Bounds from closed walks for the Hubbard model on the decorated diamond lattice at n = 1

Spin-½ electrons move on an infinite three-dimensional lattice with sites A, B, C, D, E and F in each cell. Each cell's bonds, with the far end's cell offset in brackets, are A–C, B–C, B–D, B–E, B–F, D–A(1,0,0), E–A(0,1,0), F–A(0,0,1). Coordination numbers are 4 for A and B, and 2 for C, D, E and F.

  H = −Σ_bonds t T_ij + Σ_sites U d_i,

with T_ij = Σ_σ (c†_iσ c_jσ + h.c.), n_i = n_i↑ + n_i↓ and d_i = n_i↑ n_i↓. Here t = 1 and U = 10. There is n = 1 electron per site, and e is the ground-state energy per site. What do closed walks prove about e and ⟨d⟩?

Bounds are rounded outwards (lower ones down, upper ones up). Gaps come from the printed bounds, as does the percentage after “at least”, which is rounded down.

The Langer–Mattis bound. The lattice is bipartite, with A and B on one side and C, D, E and F on the other, so averaging over particle–hole conjugation makes every ⟨n_iσ⟩ = ½. Then b_iσ = (2n_i,−σ − 1)c_iσ has {b, b†} = 1 and ⟨{c, b†}⟩ = 0, so c and b obey Pauli's principle as two orbitals would. Since d = (c†b + b†c)/4 + n_σ/2, H is quadratic in them apart from U/4 per site, and a level ε of the hopping matrix gives the block [[ε, 1.25], [1.25, 0]] for each spin. Filling the negative levels gives
  e ≥ 2.5 − avg √(ε² + 6.25),
where avg is the mean over that matrix's spectrum. The Fermi sea in a staggered magnetic field ±Δ has ⟨d_i⟩ = ¼ − m_i², m_i being its staggered shift of ⟨n_i↑⟩. With |U|m² ≥ 2Δm − Δ²/|U|,
  e ≤ 2.5 + Δ²/10 − avg √(ε² + Δ²).

At wave vector k the levels solve ε⁶ − 8ε⁴ + (12 − 2 cos k₁ − 2 cos k₂ − 2 cos k₃ − 2 cos(k₁ − k₃) − 2 cos(k₁ − k₂) − 2 cos(k₂ − k₃))ε² = 0. Let w count the walks of j steps to each site. Then Σw², averaged over the start, is M_2j = avg ε^2j.
  From A (and likewise B), by j:
    1: 1 on D(−1,0,0), E(0,−1,0), F(0,0,−1), C. Σw² = 4.
    2: 4 on A; 1 on B(−1,0,0), B(0,−1,0), B(0,0,−1), B. Σw² = 20.
    3: 5 on D(−1,0,0), E(0,−1,0), F(0,0,−1), C; 1 on C(−1,0,0), E(−1,0,0), F(−1,0,0), C(0,−1,0), D(0,−1,0), F(0,−1,0), C(0,0,−1), D(0,0,−1), E(0,0,−1), D, E, F. Σw² = 112.
    4: 20 on A; 8 on B(−1,0,0), B(0,−1,0), B(0,0,−1), B; 1 on A(−1,0,0), A(−1,0,1), A(−1,1,0), A(0,−1,0), A(0,−1,1), A(0,0,−1), A(0,0,1), A(0,1,−1), A(0,1,0), A(1,−1,0), A(1,0,−1), A(1,0,0). Σw² = 668.
    5: 28 on 4 sites; 9 on 12 sites; 1 on 36 sites. Σw² = 4144.
    6: 112 on A; 55 on 4 sites; 12 on 12 sites; 2 on 12 sites; 1 on 12 sites. Σw² = 26432.
  From C (and likewise D, E and F), by j:
    1: 1 on A, B. Σw² = 2.
    2: 2 on C; 1 on D(−1,0,0), E(0,−1,0), F(0,0,−1), D, E, F. Σw² = 10.
    3: 5 on A, B; 1 on B(−1,0,0), B(0,−1,0), B(0,0,−1), A(0,0,1), A(0,1,0), A(1,0,0). Σw² = 56.
    4: 10 on C; 6 on 6 sites; 1 on 18 sites. Σw² = 334.
    5: 28 on A, B; 9 on 6 sites; 1 on 18 sites. Σw² = 2072.
    6: 56 on C; 37 on 6 sites; 10 on 18 sites; 2 on 6 sites; 1 on 42 sites. Σw² = 13216.
So M_2 = (2 × 4 + 4 × 2)/6 = 8/3, M_4 = (2 × 20 + 4 × 10)/6 = 40/3, M_6 = (2 × 112 + 4 × 56)/6 = 224/3, M_8 = (2 × 668 + 4 × 334)/6 = 1336/3, M_10 = 8288/3 and M_12 = 52864/3.

In x = ε², the square root has negative even derivatives and positive odd ones. So Gauss's quadrature overestimates its mean, and Radau's, with an extra node at x = 0, underestimates it.
  One Gauss node, at M_2: e ≥ 2.5 − √(8/3 + 6.25) ≥ −0.4861.
  One Radau node, at M_4/M_2 = 5 with weight M_2²/M_4 = 8/15, and Δ = 4.7: 2.5 + 2.209 − (7/15) × 4.7 − (8/15)√(5 + 22.09) gives e ≤ −0.2602.
More nodes are zeros of the orthogonal polynomials P_(j+1) = εP_j − a_j P_(j−1), with a_j = 8/3, 7/3, 9/7, 19/7, 21/19, 203/57. Each sum is of weight × square root, and its bound is certified from unrounded values.
  Gauss, to M_6: 7x² − 44x + 24 = 0 at 0.60337 and 5.68234; 0.59376 × 2.61789 + 0.40624 × 3.45432 ≈ 2.95768, so e ≥ −0.4577.
  Radau, to M_8, Δ = 4.7: x² − 9x + 17 = 0 at 2.69722 and 6.30278; 0.37255 × 4.70000 + 0.35723 × 4.97868 + 0.27022 × 5.32849 ≈ 4.96938, so e ≤ −0.2603.
  Gauss, to M_10: 19x³ − 192x² + 455x − 72 = 0 at 0.17027, 3.41177 and 6.52322; 0.44169 × 2.53383 + 0.33763 × 3.10834 + 0.22068 × 3.57396 ≈ 2.95734, so e ≥ −0.4574.
  Radau, to M_12, Δ = 4.7: 3x³ − 41x² + 168x − 193 = 0 at 1.92801, 4.82950 and 6.90916; 0.35060 × 4.70000 + 0.25595 × 4.90082 + 0.26216 × 5.18840 + 0.13129 × 5.38509 ≈ 4.96938, so e ≤ −0.2603.
Walks of 16, 24 or 32 steps give −0.4574 ≤ e ≤ −0.2603, in 0.1 s. By Radau's rule the lower formula is at most −0.4573.

Anderson's bound instead spreads one cell of H − μN over equivalent terms of an operator h on the sites A000 B000 C000 D000 E000 F000, numbered from 1, and takes its lowest level over all particle numbers. Sites are named by position, so B100 is site B of cell (1,0,0). The best weights, at μ = 5, round to
  h = −1.26 T_13 − 2.74 T_23 − 4(T_24 + T_25 + T_26)/3 − 0.42 d_1 + 20.42 d_2 + 30.54 d_3 + 9.46(d_4 + d_5 + d_6)/3 + 0.21 n_1 − 10.21 n_2 − 15.27 n_3 − 4.73(n_4 + n_5 + n_6)/3.
With 0, 1, 2, … electrons the lowest levels are about 0.00, −16.61, −27.29, −29.39, −30.82, −32.229, −32.229, −32.229, −30.82, −29.39, −27.29, −16.61, 0.00. The proved minimum gives e ≥ [−32.2290 + 5 × 6]/6 = −0.3715.
Below, U varies, and the best bounds' gap is relative to |upper bound|.
U | Langer–Mattis | cluster | upper bound | gap
2.5 | −0.9383 | −0.9465 | −0.7849 | 20%
5 | −0.7115 | −0.6687 | −0.4872 | 37%
10 | −0.4574 | −0.3715 | −0.2603 | 43%
20 | −0.2547 | −0.1841 | −0.1325 | 39%
40 | −0.1318 | −0.0905 | −0.0665 | 36%
The cluster is better at U = 5, 10, 20 and 40. At large U the two formulas tend to −(16/3)/|U| and −(8/3)/|U|.

At U = 10, a matrix-product state of bond dimension 120 on independent rods improves the upper bound to −0.2656, so at least 2% of the gap between the two 32-step bounds lies on the upper side. Thus −0.3715 ≤ e ≤ −0.2656. The lower bound comes from the cluster, as worked above. Since e is concave in U with slope ⟨d⟩, the chord to U = 20 gives ⟨d⟩ ≥ (−0.1841 + 0.2656)/10 ≥ 0.008, and that to U = 5 gives ⟨d⟩ ≤ (−0.2656 + 0.6687)/5 ≤ 0.081. Uncertified, the lower formula's slope is 0.035, and the best trial state has 0.024.